Gap between bands 1 and 2 in the continuum model of graphene twisted by 1.5°

Write wave vectors in the basis of two unit moiré reciprocal vectors, the second 60° anticlockwise of the first, so that G has integer entries and K = (1/3, 1/3). In one valley and in meV, layer 1 has 450 σ·p with p = k + G + K, and layer 2 has 450 σ·p with p = k + G − K. Tunnelling from 2 to 1 is T = Σ (60 + 110 σ·n) exp(iq·r), over q = (−1/3, −1/3), (2/3, −1/3), (−1/3, 2/3), where n is q's direction turned anticlockwise by 90°. Number the bands in order as …, −1, 1, …, continuing from the bare cones. Bound Δ = min E₂(k) − max E₁(k).

Bounds, including those on ‖W‖ and |k| below, are rounded outwards (lower ones down, upper ones up). Percentages and bounds on Δ come from the printed numbers.

T is 60 times one sum of three phases on its diagonal, and 110 times two others off it, and the three sums' squared sizes add up to 9. So W, which is all of H but the kinetic term, has ‖W‖ ≤ 3√(60² + 110²) ≤ 376.

H has no lowest level, so a truncated matrix A gives no bound by itself. In the window |E| < 230, and for |k| ≤ 0.578, an omitted wave keeps a margin d = 450(|G ± K| − 0.578) − 376 − 230. If every d is positive, the omitted block of H − E has an inverse between ±1/d, even while W is being switched on. So by the Schur complement, with N states kept, bands 1 and 2 lie between levels N/2 + 1 and N/2 + 2 of A − R and the same levels of A + R, where R = Σ W|p⟩⟨p|W/d over the omitted states. A bound counts only if it falls inside the window. Where a coarse search puts the edges:

states | least d | E₁ at Γ, in A | certified | E₂ at (1/6, −1/6), in A | certified
24 | 450(√(7/3) − 0.578) − 606 ≈ −179 | 58.75 | no bound | 120.60 | no bound
48 | 450(√(13/3) − 0.578) − 606 ≈ 71 | 58.32 | [55.2, 60.5] | 119.88 | [116.5, 121.7]
108 | 450(√(25/3) − 0.578) − 606 ≈ 433 | 58.325 | [58.324, 58.326] | 119.847 | [119.846, 119.848]

In A, E₁ is too high with 24 states, and E₂ is too high with 24 or 48 states. Threefold rotations leave 1/3 of the zone, a polygon with corners Γ = (0, 0), M′ = (1/2, −1/2), M = (0, 1/2), K′ = (2/3, −1/3) and K = (1/3, 1/3).

k | bare cones | E₁ | E₂
Γ | 260, 260 | [58.3, 58.4] | [127.5, 127.6]
M′ | 130, 130 | [22.9, 23.0] | [178.6, 178.7]
K | 0, 260 | [−0.1, 0.1] | [199.4, 199.5]
K′ | 0, 260 | [−0.1, 0.1] | [199.4, 199.5]

A is affine in k. On a triangle, the top Ritz value of A + R in the centre's states up to band 1 is convex, and so greatest at a corner. Six triangles give E₁ ≤ 89.6:

corners | top Ritz value there
Γ, M, (1/6, 1/6) | 83.4, 44.2, 36.6
Γ, (1/3, −1/6), K | 89.6, 44.2, 43.8
Γ, M′, (1/3, −1/6) | 83.4, 44.2, 36.6
(1/6, 1/6), M, K | 37.4, 38.6, 9.4
(1/3, −1/6), M′, K′ | 37.4, 38.6, 9.4
(1/3, −1/6), K′, K | 38.1, 29.0, 56.5

For E₂, add to A − R a large multiple of the projector on the centre's states up to band 1. By its rank, the least eigenvalue is still at most the level that bounds E₂. That is concave, and so least at a corner. Six triangles give E₂ ≥ 85.0:

corners | least eigenvalue there
Γ, M, (1/6, 1/6) | 86.3, 143.8, 139.6
Γ, (1/3, −1/6), K | 85.0, 130.8, 160.0
Γ, M′, (1/3, −1/6) | 86.3, 143.8, 139.6
(1/6, 1/6), M, K | 136.1, 160.2, 193.9
(1/3, −1/6), M′, K′ | 136.1, 160.2, 193.9
(1/3, −1/6), K′, K | 140.1, 173.7, 147.2

Conversely, E₁ ≥ 58.324 at Γ and E₂ ≤ 119.143 at about (0.133, −0.133), found by the bisection below, so Δ ≤ 60.819. The slack is the distance to that, as a share of its size. Now bisect the worst cell repeatedly, each half keeping its parent's bound if that is better.

triangles | max E₁ ≤ | min E₂ ≥ | Δ ≥ | slack | time
6 + 6 | 89.6 | 85.0 | −4.6 | 108% | 0.3 s
24 + 24 | 59.6 | 117.1 | 57.5 | 5.5% | 1.3 s
100 + 100 | 58.326 | 119.128 | 60.802 | 0.028% | 5.6 s

So 60.802 ≤ Δ ≤ 60.819 meV. Discarding the cells whose bounds rule them out puts the maximum within 0.0023 of Γ and the minimum within 0.074 of (0.133, −0.133), up to symmetry, so the gap is indirect.